A ground-state mean from energy bounds: the transverse-field Ising model on an infinite decorated chain of three sites per cell

Each site has a spin ½ with Pauli matrices X, Y, Z, and a string is a product of these. H is the sum of h over all shifts of the site numbers by multiples of 3. Its ground-state energy is e₀ for each copy of h. Enclose ⟨O⟩ in any ground state that those shifts leave unchanged, for
  (a) h = −3Z₁Z₂ − 3Z₁Z₃ − 4Z₁Z₄ − 3Z₁Z₅ − 2Z₂Z₃ − 4Z₂Z₅ − X₁ − X₂ − 4X₃
    O = Z₁Z₂ + Z₁Z₃ + Z₁Z₄ + Z₁Z₅ + Z₂Z₃ + Z₂Z₅
  (b) h = −2Z₁Z₂ − 4Z₁Z₃ − 4Z₁Z₄ − 4Z₁Z₅ − 2Z₂Z₃ − Z₂Z₅ − 2X₁ − 5X₂ − 2X₃
    O = X₁ + X₂ + X₃

Bounds are rounded outwards (lower ones down, upper ones up). Percentages come from the rounded numbers as printed.

(a) For an upper bound, take the state (unnormalized, with Z = 1 on ↑), repeated every three sites:
  |↓↑↓⟩ + 3|↓↓↓⟩ on sites 1, 3 and 5, with ⟨X₁⟩ = ⟨X₅⟩ = 0, ⟨Z₁⟩ = ⟨Z₅⟩ = −1, ⟨X₃⟩ = 3/5, ⟨Z₃⟩ = −4/5, ⟨Z₁Z₃⟩ = 4/5, ⟨Z₁Z₅⟩ = 1
A term's mean is the product of its parts' means in the blocks. This gives ⟨h⟩ = −3·(−1)·(−1) − 3·(4/5) − 4·(−1)·(−1) − 3 − 2·(−1)·(−4/5) − 4·(−1)·(−1) − 4·(3/5) = −102/5 = −20.4.

From here on, consider only states that H's shifts leave unchanged, so that a string and its shifts have the same mean. If K = h + λO has ⟨K⟩ ≥ L in every such state, then in a ground state λ⟨O⟩ is at least L minus the trial energy.

For λ = 1, K = −2Z₁Z₂ − 2Z₁Z₃ − 3Z₁Z₄ − 2Z₁Z₅ − Z₂Z₃ − 3Z₂Z₅ − X₁ − X₂ − 4X₃. On any set of mutually anticommuting strings P, Σ⟨P⟩² ≤ 1, because the operator Σ⟨P⟩P has the mean Σ⟨P⟩² and squares to that same number. These inequalities can be added with weights. The weighted sets
  2 × {Z₁Z₂, X₂}
  3 × {Z₁Z₃, X₃}
  2 × {Z₂Z₃, X₃}
  3 × {Z₁Z₄, X₁}
  2 × {Z₁Z₅, X₁}
  3 × {Z₂Z₅, X₂}
add up to 2⟨Z₁Z₂⟩² + 3⟨Z₁Z₃⟩² + 3⟨Z₁Z₄⟩² + 2⟨Z₁Z₅⟩² + 2⟨Z₂Z₃⟩² + 3⟨Z₂Z₅⟩² + 5⟨X₁⟩² + 5⟨X₂⟩² + 5⟨X₃⟩² ≤ 15. By Cauchy–Schwarz, with each squared coupling divided by its coefficient in that sum,
  ⟨K⟩² ≤ 15·(4/2 + 4/3 + 9/3 + 4/2 + 1/2 + 9/3 + 1/5 + 1/5 + 16/5) = 463/2,
so ⟨O⟩ ≥ (−√(463/2) + 20.4) ≥ 5.184.

For λ = −3/2, K = −(9/2)Z₁Z₂ − (9/2)Z₁Z₃ − (11/2)Z₁Z₄ − (9/2)Z₁Z₅ − (7/2)Z₂Z₃ − (11/2)Z₂Z₅ − X₁ − X₂ − 4X₃. The weighted sets
  5 × {Z₁Z₂, X₂}
  5 × {Z₁Z₃, X₃}
  4 × {Z₂Z₃, X₃}
  6 × {Z₁Z₄, X₁}
  5 × {Z₁Z₅, X₁}
  6 × {Z₂Z₅, X₂}
add up to 5⟨Z₁Z₂⟩² + 5⟨Z₁Z₃⟩² + 6⟨Z₁Z₄⟩² + 5⟨Z₁Z₅⟩² + 4⟨Z₂Z₃⟩² + 6⟨Z₂Z₅⟩² + 11⟨X₁⟩² + 11⟨X₂⟩² + 9⟨X₃⟩² ≤ 31. By Cauchy–Schwarz,
  ⟨K⟩² ≤ 31·((81/4)/5 + (81/4)/5 + (121/4)/6 + (81/4)/5 + (49/4)/4 + (121/4)/6 + 1/11 + 1/11 + 16/9) = 6691753/7920,
so ⟨O⟩ ≤ (√(6691753/7920) − 20.4)/(3/2) ≤ 5.779.

Hence 5.184 ≤ ⟨O⟩ ≤ 5.779, which is 5.0% of [−6, 6]. Numerically (uncertified, on a ring of 12 sites) ⟨O⟩ ≈ 5.541.

(b) For an upper bound, take these blocks side by side, repeated every three sites:
  |↓↑⟩ + 6|↓↓⟩ on sites 1 and 3, with ⟨X₁⟩ = 0, ⟨Z₁⟩ = −1, ⟨X₃⟩ = 12/37, ⟨Z₃⟩ = −35/37, ⟨Z₁Z₃⟩ = 35/37
  |↑⟩ + 4|↓⟩ on site 2, with ⟨X₂⟩ = 8/17, ⟨Z₂⟩ = −15/17
This gives ⟨h⟩ = −2·(−1)·(−15/17) − 4·(35/37) − 4·(−1)·(−1) − 4·(−1)·(−15/17) − 2·(−15/17)·(−35/37) − (−15/17)·(−15/17) − 5·(8/17) − 2·(12/37) ≤ −18.5273.

For λ = 3/2, K = −2Z₁Z₂ − 4Z₁Z₃ − 4Z₁Z₄ − 4Z₁Z₅ − 2Z₂Z₃ − Z₂Z₅ − (1/2)X₁ − (7/2)X₂ − (1/2)X₃. The weighted sets
  2 × {Z₁Z₂, X₂}
  4 × {Z₁Z₃, X₃}
  2 × {Z₂Z₃, X₂}
  4 × {Z₁Z₄, X₁}
  4 × {Z₁Z₅, X₅}
  1 × {Z₂Z₅, X₂}
add up to 2⟨Z₁Z₂⟩² + 4⟨Z₁Z₃⟩² + 4⟨Z₁Z₄⟩² + 4⟨Z₁Z₅⟩² + 2⟨Z₂Z₃⟩² + ⟨Z₂Z₅⟩² + 4⟨X₁⟩² + 9⟨X₂⟩² + 4⟨X₃⟩² ≤ 17. By Cauchy–Schwarz,
  ⟨K⟩² ≤ 17·(4/2 + 16/4 + 16/4 + 16/4 + 4/2 + 1 + (1/4)/4 + (49/4)/9 + (1/4)/4) = 22627/72,
so ⟨O⟩ ≥ (−√(22627/72) + 18.5273)/(3/2) ≥ 0.533.

For λ = −2, K = −2Z₁Z₂ − 4Z₁Z₃ − 4Z₁Z₄ − 4Z₁Z₅ − 2Z₂Z₃ − Z₂Z₅ − 4X₁ − 7X₂ − 4X₃. The weighted sets
  4 × {Z₁Z₂, X₂}
  8 × {Z₁Z₃, X₃}
  3 × {Z₂Z₃, X₂}
  1 × {Z₂Z₃, X₃}
  8 × {Z₁Z₄, X₁}
  1 × {Z₁Z₅, X₁}
  7 × {Z₁Z₅, X₅}
  2 × {Z₂Z₅, X₂}
add up to 4⟨Z₁Z₂⟩² + 8⟨Z₁Z₃⟩² + 8⟨Z₁Z₄⟩² + 8⟨Z₁Z₅⟩² + 4⟨Z₂Z₃⟩² + 2⟨Z₂Z₅⟩² + 9⟨X₁⟩² + 16⟨X₂⟩² + 9⟨X₃⟩² ≤ 34. By Cauchy–Schwarz,
  ⟨K⟩² ≤ 34·(4/4 + 16/8 + 16/8 + 16/8 + 4/4 + 1/2 + 16/9 + 49/16 + 16/9) = 37009/72,
so ⟨O⟩ ≤ (√(37009/72) − 18.5273)/2 ≤ 2.073.

Hence 0.533 ≤ ⟨O⟩ ≤ 2.073, which is 26% of [−3, 3]. Numerically ⟨O⟩ ≈ 0.915.